Band bottom of a simple cubic array of quantum dots with space group Pa3̄

A particle in the infinite continuum has H = −∇²/(4π²) + V. The cell is spanned by perpendicular vectors of length 1. With centres in fractional coordinates, V = −10 in balls of radius 0.16 centred at (0.15, 0.15, 0.15), (0.15, 0.35, 0.65), (0.35, 0.65, 0.15), (0.35, 0.85, 0.65), (0.65, 0.15, 0.35), (0.65, 0.35, 0.85), (0.85, 0.65, 0.35) and (0.85, 0.85, 0.85); and V = 0 elsewhere. Bound its least energy E₀.

Bounds are rounded outwards (lower ones down, upper ones up), and each term in a sum's upper bound is rounded up. Percentage widths come from the printed numbers.

The balls fill f = 8×(4π/3)×0.16³ ≈ 0.1373 of the cell. So ⟨V⟩ ≈ −1.373, its variance is σ² ≈ 11.84, and −10 ≤ E₀ ≤ −1.37. Wave vectors are listed in the reciprocal basis, so exp(2πi G·r) is periodic for integers G = (h, j, l), and |G|² = h² + j² + l². The ground state is periodic, and every wave but the constant has kinetic energy t = |G|² ≥ 1. Temple's bound fails, since 1 − 10 doesn't exceed ⟨V⟩. Capping all those t at 1 lowers H to 1 + V minus the projector on the constant. So E is a lower bound if 1 + V − E is positive, with harmonic mean at least 1. At E = −9.16 that mean is 1/(0.1373/0.16 + 0.8627/10.16) ≈ 1.060.

The Fourier coefficients are V(G) = V f F S, where F = 3(sin x − x cos x)/x³ at x = 2π|G| × radius, and S is the mean of exp(−2πi G·r) over the centres. Let w sum |V(G)|² over a set of equivalent G, so that by Parseval the w total σ². Among the first shells, it vanishes for (1, 0, 0), (1, 1, 0) and (2, 0, 1). Off the constant, H ≥ t − 10, so by the Schur complement any E below −9 with Σ w/(t − 10 − E) ≤ ⟨V⟩ − E is a lower bound. Try E = −9.01, with F and w calculated from unrounded values:

G | count | t | x | F | S | w | w/(t − 0.99) ≤
(1, 1, 1) | 8 | 3 | 1.74 | 0.728 | 0.203 | 0.329 | 0.164
(2, 0, 0) | 6 | 4 | 2.01 | 0.650 | −0.309 | 0.456 | 0.152
(2, 1, 0) | 12 | 5 | 2.25 | 0.578 | −0.769 | 4.468 | 1.115
(2, 1, 1) | 24 | 6 | 2.46 | 0.511 | −0.452 | 2.416 | 0.483
(2, 2, 0) | 12 | 8 | 2.84 | 0.393 | 0.095 | 0.0318 | 0.005

The remaining 4.14, or 35% of σ², has t ≥ 9 and adds at most 0.517. The total, 2.436, is under ⟨V⟩ − E ≥ 7.637, so E₀ ≥ −9.01, which beats −9.16.

In real space, cut out a ball of radius 0.259 around each dot, with a free (Neumann) wall, which can only lower the energy. These don't overlap, and H ≥ 0 between them. At E = −5.01 the radial solution sin(qr)/r has q ≈ 14.036, no node, and u′/u ≈ −17.48 at r = 0.16. The outer solution, with decay rate 14.06 and no slope at the wall, has the lower value −17.56 there. Joined, they make a positive u with Hu ≥ Eu, so E₀ ≥ −5.01, which is better than −9.01.

Now keep all waves below t = Λ, and write [g] for a function's matrix in them. Schur's bound subtracts ([V²] − [V]²)/(Λ − 10 − E) from [V]. Capping the kinetic energy at Λ replaces [V] by [1/(Λ + V − E)]⁻¹ − Λ + E, since a positive g is at least [1/g]⁻¹. Either way, E is a lower bound if t plus that matrix has no eigenvalue below E.

waves | Λ | Ritz (upper) | Schur | capped | width/(⟨V⟩ − E₀) | time
1 | 1 | −1.37 | −10.33 | −9.16 | 233% | 7 ms
19 | 3 | −1.37 | −9.46 | −7.55 | 185% | 11 ms
57 | 6 | −3.03 | −8.39 | −5.98 | 88% | 18 ms
147 | 11 | −4.10 | −6.29 | −5.25 | 34% | 41 ms
389 | 21 | −4.68 | −5.03 | −4.94 | 7.8% | 0.3 s
1021 | 40 | −4.72 | −4.85 | −4.83 | 3.3% | 3.0 s

So −4.83 ≤ E₀ ≤ −4.72. The table's percentages take ⟨V⟩ − E₀ as 3.347. From 147 waves on, the width falls about as Λ^−1.8. The Ritz state has kinetic energy 3.2, and 79% of its weight in the balls, which fill 14%.

Second-order perturbation theory has Σw/t ≈ 0.110 + 0.114 + 0.894 + 0.403 + 0.004, plus at most 0.460. Its energy, in [−3.36, −2.89], is provably too high.

At other strengths:

V scaled by | ⟨V⟩ | capped, one wave | E₀ from 389 waves
−1 | 1.37 | 0.12 | [0.577, 0.629]
0.25 | −0.34 | −1.71 | [−0.491, −0.478]
1 | −1.37 | −9.16 | [−4.94, −4.68]
4 | −5.49 | −39.15 | [−33.5, −32.1]